Moment hierarchy for the mixed-field Ising antiferromagnet on the kisrhombille lattice, J = (1, 1, 1), g = 1.5, h = 0.8

Spins 1/2 with Pauli matrices X, Y, Z sit on the infinite kisrhombille lattice (the dual of the tiling 4.6.12). Its 2D cell has six sites (A, B1, B2, C1 to C3), and B1(−1,0) is B1 shifted by (−1,0) cells. Each cell's 18 bonds form three symmetry classes:
class 1, J₁ = 1: A–B1, A–B1(−1,0), A–B1(−1,1), A–B2, A–B2(0,1), A–B2(−1,1) (making a connected net)
class 2, J₂ = 1: B1–C1, B1–C2, B1–C3(1,0), B2–C1, B2–C2(0,−1), B2–C3 (making a connected net)
class 3, J₃ = 1: A–C1, A–C1(−1,1), A–C2, A–C2(−1,0), A–C3, A–C3(0,1) (making a connected net)
H = Σ J ZᵢZⱼ − h Σ Xᵢ − g Σ Zᵢ counts each bond once, with g = 1.5 and h = 0.8. Bound the ground-state energy per site, e.

Bounds and proved ranges are rounded outwards (lower ends down, upper ends up). Gaps and percentages come from the printed numbers.

Let z₁, z₂, z₃ be the means of ⟨ZZ⟩ over each class, x(A), x(B), x(C) those of ⟨X⟩ over each letter's sites and m(A), m(B), m(C) those of ⟨Z⟩ over each letter's sites. Then e = z₁ + z₂ + z₃ − (2/15)x(A) − (4/15)x(B) − 0.4 x(C) − 0.25 m(A) − 0.5 m(B) − 0.75 m(C). Squares give a first bound. Products are symmetrized, so that anticommuting strings cancel, and a string outside H is bounded by ±1.
Call A site 0 and B1, B2, B1(−1,0), B2(0,1), B1(−1,1), B2(−1,1), C1, C2, C3, C2(−1,0), C3(0,1), C1(−1,1) sites 1 to 12, with T₁ = Z₀Z₁+Z₀Z₂+Z₀Z₃+Z₀Z₄+Z₀Z₅+Z₀Z₆, T₂ = Z₀Z₇+Z₀Z₈+Z₀Z₉+Z₀Z₁₀+Z₀Z₁₁+Z₀Z₁₂, T₃ = X₀ and T₄ = Z₀. For V = 1.55 + 0.1 T₁ − 0.7 T₃ + T₄,
  0 ≤ V² = 2.4025 + 0.31 T₁ − 2.17 T₃ + 3.1 T₄ + 0.01 T₁² − 0.14 T₁T₃ + 0.2 T₁T₄ + 0.49 T₃² − 1.4 T₃T₄ + T₄².
On average T₁ = 6z₁, T₃ = x(A), T₄ = m(A), T₁² ≤ 36, T₁T₃ = 0, T₁T₄ = 6m(B), T₃² = 1, T₃T₄ = 0 and T₄² = 1, so 1.86 z₁ − 2.17 x(A) + 3.1 m(A) + 1.2 m(B) ≥ −4.2525.
Call B1 site 0 and A, A(1,0), A(1,−1), C1, C2, C3(1,0) sites 1 to 6, with T₁ = Z₀Z₁+Z₀Z₂+Z₀Z₃, T₂ = Z₀Z₄+Z₀Z₅+Z₀Z₆, T₃ = X₀ and T₄ = Z₀. For V = −1.43 − 0.18 T₁ − 0.22 T₂ + T₃ + 0.8 T₄,
  0 ≤ V² = 2.0449 + 0.5148 T₁ + 0.6292 T₂ − 2.86 T₃ − 2.288 T₄ + 0.0324 T₁² + 0.0792 T₁T₂ − 0.36 T₁T₃ − 0.288 T₁T₄ + 0.0484 T₂² − 0.44 T₂T₃ − 0.352 T₂T₄ + T₃² + 1.6 T₃T₄ + 0.64 T₄².
On average T₁ = 3z₁, T₂ = 3z₂, T₃ = x(B), T₄ = m(B), T₁² ≤ 9, T₁T₂ ≤ 3 + 6z₃, T₁T₃ = 0, T₁T₄ = 3m(A), T₂² ≤ 9, T₂T₃ = 0, T₂T₄ = 3m(C), T₃² = 1, T₃T₄ = 0 and T₄² = 1, so 1.5444 z₁ + 1.8876 z₂ + 0.4752 z₃ − 2.86 x(B) − 0.864 m(A) − 2.288 m(B) − 1.056 m(C) ≥ −4.6497.
At the same site, for V = 0.37 + 0.31 T₁ − 0.18 T₂ − 0.26 T₃ + T₄,
  0 ≤ V² = 0.1369 + 0.2294 T₁ − 0.1332 T₂ − 0.1924 T₃ + 0.74 T₄ + 0.0961 T₁² − 0.1116 T₁T₂ − 0.1612 T₁T₃ + 0.62 T₁T₄ + 0.0324 T₂² + 0.0936 T₂T₃ − 0.36 T₂T₄ + 0.0676 T₃² − 0.52 T₃T₄ + T₄².
On average T₁ = 3z₁, T₂ = 3z₂, T₃ = x(B), T₄ = m(B), T₁² ≤ 9, T₁T₂ ≥ −3 + 6z₃, T₁T₃ = 0, T₁T₄ = 3m(A), T₂² ≤ 9, T₂T₃ = 0, T₂T₄ = 3m(C), T₃² = 1, T₃T₄ = 0 and T₄² = 1, so 0.6882 z₁ − 0.3996 z₂ − 0.6696 z₃ − 0.1924 x(B) + 1.86 m(A) + 0.74 m(B) − 1.08 m(C) ≥ −2.6958.
Call C1 site 0 and B1, B2, A, A(1,−1) sites 1 to 4, with T₁ = Z₀Z₁+Z₀Z₂, T₂ = Z₀Z₃+Z₀Z₄, T₃ = X₀ and T₄ = Z₀. For V = −2.08 − 0.73 T₁ − 0.85 T₂ + 0.68 T₃ + T₄,
  0 ≤ V² = 4.3264 + 3.0368 T₁ + 3.536 T₂ − 2.8288 T₃ − 4.16 T₄ + 0.5329 T₁² + 1.241 T₁T₂ − 0.9928 T₁T₃ − 1.46 T₁T₄ + 0.7225 T₂² − 1.156 T₂T₃ − 1.7 T₂T₄ + 0.4624 T₃² + 1.36 T₃T₄ + T₄².
On average T₁ = 2z₂, T₂ = 2z₃, T₃ = x(C), T₄ = m(C), T₁² ≤ 4, T₁T₂ = 4z₁, T₁T₃ = 0, T₁T₄ = 2m(B), T₂² ≤ 4, T₂T₃ = 0, T₂T₄ = 2m(A), T₃² = 1, T₃T₄ = 0 and T₄² = 1, so 4.964 z₁ + 6.0736 z₂ + 7.072 z₃ − 2.8288 x(C) − 3.4 m(A) − 2.92 m(B) − 4.16 m(C) ≥ −10.8104.
Multiplying by 0.06144, 0.08901, 0.06286 and 0.1414 and adding gives e ≥ −2.3732 + R, with the remainder R = 0.00309 z₁ − 0.00171 z₂ − 0.00019 z₃ − 0.000009 x(A) − 0.000004 x(B) − 0.000008 x(C) + 0.00029 m(A) − 0.00371 m(B) + 0.00011 m(C) (rounded away from zero). Since z₁ ≥ −1, z₂ ≤ 1, z₃ ≤ 1, x(A) ≤ 1, x(B) ≤ 1, x(C) ≤ 1, m(A) ≥ −1, m(B) ≤ 1 and m(C) ≥ −1, R ≥ −0.00913. So e ≥ −2.3824.

Any state bounds e from above. These repeat a unit along the given cell vectors, perhaps with commuting or disjoint gates on top, so that interval arithmetic can evaluate them on the infinite lattice.
optimized unit | repeated by | e ≤
six unentangled spins | (1,0) (0,1) | −2.1616
six spins with 18 commuting gates exp(−iθSᶻSᶻ), one a bond, in local axes | (1,0) (0,1) | −2.1647
one 12-site cluster | (1,0) (1,−2) | −2.1639
one 12-site cluster joined by three 4-site gates | (1,0) (1,−2) | −2.1648

The matrix ⟨P†Q⟩ over any list of operators is positive semidefinite in every state. A ground state averaged over symmetries keeps its energy, so entries can be equated under translations and 12 point operations, and many vanish or coincide by spin symmetries and time reversal. Optimizing over the remaining entries, or moments, is a semidefinite program, whose dual certificate is verified in interval arithmetic. Lists are centred on A, B1 and C1, with 1 included, and reach is the sum of an operator's sites' distances from the centre, in bonds. For example, with A, B1, C1, B2 as sites 0 to 3, the matrix's real part includes
P \ Q | Z₀ | Z₁ | Z₂ | Z₃ | iY₀
Z₀ | 1 | z₁ | z₃ | z₁ | x(A)
Z₁ | z₁ | 1 | z₂ | ⟨Z₁Z₃⟩ | 0
Z₂ | z₃ | z₂ | 1 | z₂ | 0
Z₃ | z₁ | ⟨Z₁Z₃⟩ | z₂ | 1 | 0
iY₀ | x(A) | 0 | 0 | 0 | 1

rung | operators added (how many at each centre) | moments | e ≥ | relative gap to −2.1648 | seconds
1 | X, Y, Z to reach 1 (39+21+15); H's own bond strings to reach 1 (12+6+4) | 97 | −2.1659 | 0.051% | <0.1
2 | X, Y, Z to reach 2 (75+93+75); H's own bond strings to reach 3 (48+42+32) | 472 | −2.1657 | 0.042% | 0.5
3 | other Pauli strings on bonds to reach 1 (96+48+32) | 1280 | −2.1650 | 0.0092% | 2
4 | X, Y, Z to reach 3 (183+147+147); H's own bond strings to reach 6 (144+126+124); other Pauli strings on bonds to reach 2 (192+96+64) | 4292 | −2.1649 | 0.0046% | 38

Starting from rung 3's −2.1650, each group of operators is either dropped or extended by one shell, and the extensions' gains were used to choose rung 4:
operators | e ≥ if dropped | next reach (how many) | moments | e ≥ if extended
X, Y, Z | −2.1651 | 3 (183+147+147) | 2131 | −2.1650
H's own bond strings | −2.1650 | 4 (60+66+56) | 1510 | −2.1650
other Pauli strings on bonds | −2.1657 | 2 (192+96+64) | 2163 | −2.1649

Rung 4 raises the −2.3824 worked out above to −2.1649, with a separate certificate that isn't printed. So −2.1649 ≤ e ≤ −2.1648. Minimizing and maximizing a mean under rung 3 and e ≤ −2.1648 bounds it too.
symmetry-averaged mean | rung 4, uncertified | best trial state | proved range
z₁ | −0.899 | −0.899 | −0.907 to −0.891
z₂ | 0.803 | 0.803 | 0.793 to 0.812
z₃ | −0.892 | −0.892 | not run
x(A) | 0.088 | 0.088 | not run
x(B) | 0.426 | 0.426 | not run
x(C) | 0.442 | 0.442 | not run
m(A) | −0.996 | −0.996 | not run
m(B) | 0.903 | 0.903 | not run
m(C) | 0.896 | 0.896 | 0.888 to 0.903
ZZ on A–C1(−1,0) (2 steps) | −0.892 | not run | −0.899 to −0.885
ZZ on A–A(1,0) (2 steps) | 0.992 | not run | 0.989 to 0.994
ZZ on A–B1(0,1) (3 steps) | −0.899 | not run | −0.908 to −0.890
ZZ on A–C1(1,0) (3 steps) | −0.892 | not run | not run
ZZ on A–A(1,1) (4 steps) | 0.992 | not run | not run

At other values of h, rung 3 and a state with commuting gates, its repeating unit and angles chosen afresh for each row, give these bounds, beside some of the rung's uncertified means:
h | e ≥ | e ≤ | relative gap | x(A) | x(B) | x(C) | ZZ on A–C1(−1,0)
0.2 | −2.0114 | −2.0113 | 0.0050% | 0.02 | 0.13 | 0.13 | −0.99
0.4 | −2.0444 | −2.0443 | 0.0049% | 0.04 | 0.25 | 0.25 | −0.97
0.6 | −2.0966 | −2.0964 | 0.0095% | 0.06 | 0.35 | 0.36 | −0.93
1 | −2.2468 | −2.2465 | 0.013% | 0.12 | 0.49 | 0.51 | −0.85
1.2 | −2.3400 | −2.3395 | 0.021% | 0.15 | 0.54 | 0.57 | −0.81
1.6 | −2.5539 | −2.5530 | 0.035% | 0.22 | 0.62 | 0.66 | −0.72